Casimir bounds for spins 3/2 on a ring of 10 with third-neighbour bonds

All 10 sites have spin s = 3/2. H = Σ J Sᵢ·Sⱼ over 20 bonds:
J = 3 on 1–4, 1–8, 2–5, 2–9, 3–6, 3–10, 4–7, 5–8, 6–9, 7–10
J = 1 on 1–2, 1–10, 2–3, 3–4, 4–5, 5–6, 6–7, 7–8, 8–9, 9–10
Bound E₀, the lowest of its 1,048,576 energies, by splitting H into solvable pieces.

Bounds are rounded outwards (lower ones down, upper ones up). Gaps, the slack and its shares come from the printed numbers.

If H is a sum of pieces, E₀ is at least the sum of their lowest eigenvalues. S(A) sums the spins on the sites A, so S(A)² = Σ s(s+1) + 2Σ Sᵢ·Sⱼ. Two such spins of sizes a and b, coupled to c (written a ⊗ b → c), have S(A)·S(B) = [c(c+1) − a(a+1) − b(b+1)]/2. Images are under the 20 symmetries generated by (2 10)(3 9)(4 8)(5 7) and (1 2 3 4 5 6 7 8 9 10).

Minimizing each bond, E₀ ≥ −10×(3/2)×(3/2 + 1) − 10×3×(3/2)×(3/2 + 1) = −150. That would need S₁·S(2,4,8,10) = −4×3.75 = −15, below its minimum −10.5.

A star is a site with some of its neighbours. A linear program shares the couplings among stars:
  0.5 S₁·S(2,4,8) ≥ −0.5×(3/2)×(9/2 + 1) = −4.125 [20 images]
  0.5 S₁·S(4,8) ≥ −0.5×(3/2)×(3 + 1) = −3 [10 images]
Pairs in several pieces get their full J: 2×0.5 = 1 on 1–2; 6×0.5 = 3 on 1–4 (and pairs equivalent by symmetry). So E₀ ≥ −20×4.125 − 10×3 = −112.5. Bicliques such as S(1,3)·S(2,4,10) gain nothing.

Any state's mean energy bounds E₀ from above. A collinear state with 2, 4, 6, 8, 10 down satisfies every bond and gives −10×6.75 − 10×2.25 = −90. In a coupled state Sᵢ acts as gᵢS(A) (projection theorem), with g = 1 at first. Joining A to B adds the energy K times the product S(A)·S(B), where K = Σ J gᵢgⱼ over the bonds between them:
  Align S(2,4,8,10) to 6: g = 1/4.
  Align S(3,5,7,9) to 6: g = 1/4.
  S₁ with S(2,4,8,10), 3/2 ⊗ 6 → 9/2: product (24.75 − 3.75 − 42)/2 = −10.5, K = 2×1×(1/4) + 2×3×(1/4) = 2, energy −21; g scales by (3.75 − 10.5)/24.75 = −3/11 and 14/11.
  S(1,2,4,8,10) with S₆, 9/2 ⊗ 3/2 → 6: product (42 − 24.75 − 3.75)/2 = 6.75, K = 0, energy 0; g scales by (24.75 + 6.75)/42 = 3/4 and 1/4.
  S(1,2,4,6,8,10) with S(3,5,7,9), 6 ⊗ 6 → 0: product (0 − 42 − 42)/2 = −42, K = 6×1×(21/88)×(1/4) + 6×3×(21/88)×(1/4) + 2×3×(1/4)×(1/4) + 2×1×(1/4)×(1/4) = 85/44, energy −1785/22.
So E₀ ≤ −21 − 1785/22 = −2247/22, with S = 0.

method | certified E₀ | relative gap to −106.11
20 bonds | ≥ −150.00 | 41%
+ 110 stars | ≥ −112.50 | 6.0%
+ 50 bicliques | ≥ −112.50 | 6.0%
+ mixtures of S(A)², S(B)², S(A)·S(B) (0.1 s) | ≥ −112.50 | 6.0%
SDP, ⟨O†O⟩ ≥ 0 for O linear in the spins (5 moments, <0.1 s) | ≥ −150.01 | 41%
SDP, O quadratic (76 moments, 0.1 s) | ≥ −106.39 | 0.26%
collinear | ≤ −90.00 | 15%
coupled | ≤ −102.13 | 3.8%
matrix-product state (80 multiplets kept, S = 0, 1 s) | ≤ −106.11 | 0

Uncertified ⟨Sᵢ·Sⱼ⟩, averaged over images, in the matrix-product state (coupled state in brackets): −2.27 (−2.55) on 1–2, −2.78 (−2.55) on 1–4. The last split's slack, −106.11 + 112.5 = 6.39, divides among its pieces by how far their means in that state (from unrounded correlations) exceed their minima:
piece | mean | minimum | share with images
0.5 S₁·S(2,4,8) | −3.916 | −4.125 | 65%
0.5 S₁·S(4,8) | −2.78 | −3 | 34%
Rounding makes the shares total 99%.